A donor in a parabolic dot

The confinement has ω_x = 0.5, ω_y = 1 and ω_z = 2. In effective atomic units and without spin, H = ½p² + 0.125x² + ½y² + 2z² − 1/r. Enclose E, the lowest level with even parity under x → −x, odd parity under y → −y and even parity under z → −z, in the 3D continuum.

Bounds, including intermediate ones, are rounded outwards (lower ones down, upper ones up), and each ε up to which W ≥ 0 is proved is rounded down. Gaps and percentages come from the printed numbers.

Expanded, H = H₀ − 1/r with H₀ = ½p² + 0.125x² + ½y² + 2z². Its normal modes have Ω = 0.5 along x; Ω = 1 along y, with one quantum of 1 for the odd parity; Ω = 2 along z. So its spectrum in the sector starts at E₀ = 2.75.

Dropping the harmonic terms leaves the Coulomb level n = 2, so E ≥ −1/8. Giving 0.135p² to the attraction puts its level n = 2 at −0.125/0.27. Then H₀ − 0.135p² starts at 2.75·√0.73 ≥ 2.3496. Together, E ≥ 1.8866. From above, the trial function r e^(−λr) with nℓ, abs(m) = 2p, 1 has ⟨H⟩ = 0.5λ² − 0.5λ + 5.4375/λ², and λ = 2 gives E ≤ 2.3594.

To prove E ≥ ε, show that H − ε has no negative eigenvalue. For a share t of the kinetic energy, write H − ε = [t(p² + λ²)/2 − 1/r] + W. The bracket is diagonal in the Sturmians, which are Coulomb functions with the common exponent λ and ⟨1/r⟩ = 1. Its entries are tλn − 1, with n = radial nodes + ℓ + 1, so only the first few are negative. If W ≥ 0, then W ≥ WP(PWP)⁻¹PW for any projector P (Aronszajn), and with P on a few Sturmians that leaves a finite matrix. For one function φ, with w = ⟨s, Wφ⟩ on each Sturmian s, the determinant changes sign, so that one negative eigenvalue is lifted, if ⟨φ, Wφ⟩ + Σw²/(tλn − 1) < 0. Sturmians left out of a table have w = 0.

Take t = 0.208, λ = 2.2 and ε = 1.942. Then H₀ − 0.104p² starts at 2.75·√0.792 ≥ 2.4473. That is at least ε + tλ²/2 = 2.44536, so W ≥ 0. For the single Sturmian φ with nℓ, abs(m) = 2p, 1,
  Wφ = [3.4848/r − 4.362 + 0.125x² + ½y² + 2z²]φ.
The table has each operator's element between s and φ at λ = 1. By scaling, w is their sum with the weights −4.362/2.2 ≈ −1.9827, 0.125/2.2³ ≈ 0.011739, 0.5/2.2³ ≈ 0.046957 and 2/2.2³ ≈ 0.18783, plus 3.4848 for s = φ.
s (nℓ, abs(m)) | overlap | x² | y² | z² | w | tλn − 1 | w²/(tλn − 1)
2p, 1 | 2 | 3 | 9 | 3 | 0.5407 | −0.0848 | −3.448
3p, 1 | −1 | −9/2 | −27/2 | −9/2 | 0.4507 | 0.3728 | 0.5449
4p, 1 | 0 | 9√10/10 | 27√10/10 | 9√10/10 | 0.9689 | 0.8304 | 1.131
4f, 3 | 0 | 6 | −6 | 0 | −0.2113 | 0.8304 | 0.05377
4f, 1 | 0 | −2√15/5 | −6√15/5 | 8√15/5 | 0.9275 | 0.8304 | 1.036
5p, 1 | 0 | −3√5/10 | −9√5/10 | −3√5/10 | −0.2284 | 1.288 | 0.04050
5f, 3 | 0 | −3√2/2 | 3√2/2 | 0 | 0.07471 | 1.288 | 0.0043
5f, 1 | 0 | √30/10 | 3√30/10 | −2√30/5 | −0.3279 | 1.288 | 0.08348
The last column and ⟨φ, Wφ⟩ = 0.5407 add up to −0.013 < 0. That lifts the bracket's only negative entry, so E ≥ 1.942.

Now P takes all Sturmians with n ≤ N. The upper bound is Rayleigh–Ritz's in the same shells, with its own λ, and both are checked in interval arithmetic.
N | functions | λ | t | lower | upper | gap/binding | seconds, given λ
2 | 1 | 2.3 | 0.196 | 1.944 | 2.36 | 0.53 | 0.01
3 | 2 | 1.9 | 0.244 | 1.950 | 2.20 | 0.32 | 0.01
4 | 5 | 2.6 | 0.1634 | 1.9619 | 2.022 | 0.077 | 0.02
6 | 14 | 3 | 0.1323 | 1.9662 | 1.9749 | 0.011 | 0.03
8 | 30 | 3 | 0.132 | 1.96761 | 1.96868 | 0.0014 | 0.03
11 | 70 | 4 | 0.08315 | 1.967987 | 1.968043 | 7.2e-5 | 0.08
15 | 168 | 5 | 0.05627 | 1.9680112 | 1.96801551 | 5.5e-6 | 0.3
21 | 440 | 5 | 0.056 | 1.9680151774 | 1.9680151839 | 8.3e-9 | 0.4
The binding energy obeys 0.7819848161 ≤ E₀ − E ≤ 0.7819848226, and relative gaps use its lower end. The earlier lower bounds fall short of the best upper one by 268% (free atom), 10% (shared kinetic energy) and 3.3% (one-function projection).

Keeping only the lowest angular momenta, at N = 11 and the same λ, with t searched afresh:
max ℓ | its weight in ψ at N = 21 (uncertified) | lower | upper
1 | 0.9365 | 1.950 | 2.15
3 | 0.0595 | 1.9661 | 1.987
5 | 0.0037 | 1.96777 | 1.9700
7 | 2.5e-4 | 1.967986 | 1.96822

At N = 11 and λ = 4, a small t leaves more Sturmians with tλn < 1, and a large t makes W ≥ 0 fail sooner:
t | 1/(tλ) | W ≥ 0 is proved up to ε = | lower
0.008 | 31.3 | 2.6749 | none found
0.02 | 12.5 | 2.5623 | none found
0.05 | 5.00 | 2.2803 | 1.96722
0.08315 | 3.01 | 1.967987 | 1.967987
0.16 | 1.56 | 1.2404 | 1.240

The best Ritz function's moments (uncertified), with the first trial's in brackets, are ⟨1/r⟩ ≈ 0.834 (1.00), ⟨x²⟩ ≈ 0.675 (0.375), ⟨y²⟩ ≈ 1.27 (1.13) and ⟨z²⟩ ≈ 0.236 (0.375).

Other levels, bounded the same way:
sector | level | lower | upper | level − E ≥ | ≤
even in x, even in y, even in z | 1 | 0.41344 | 0.41347 | −1.55458 | −1.55454
even in x, even in y, odd in z | 1 | 2.86314 | 2.86315 | 0.89512 | 0.89514
odd in x, even in y, even in z | 1 | 1.56883 | 1.56884 | −0.39919 | −0.39917

The sector's lowest level of H + gz² is concave in g, and its slope is the mean ⟨z²⟩. So the chords between lower bounds at ±g and E ≤ 1.9680151839 enclose that mean.
g | lower at g | lower at −g | mean ≥ | ≤
0.04 | 1.9773963731 | 1.9585472935 | 0.2345 | 0.2367
0.004 | 1.9689571577 | 1.9670723303 | 0.23549 | 0.23572
0.0004 | 1.9681094144 | 1.9679209317 | 0.235576 | 0.235631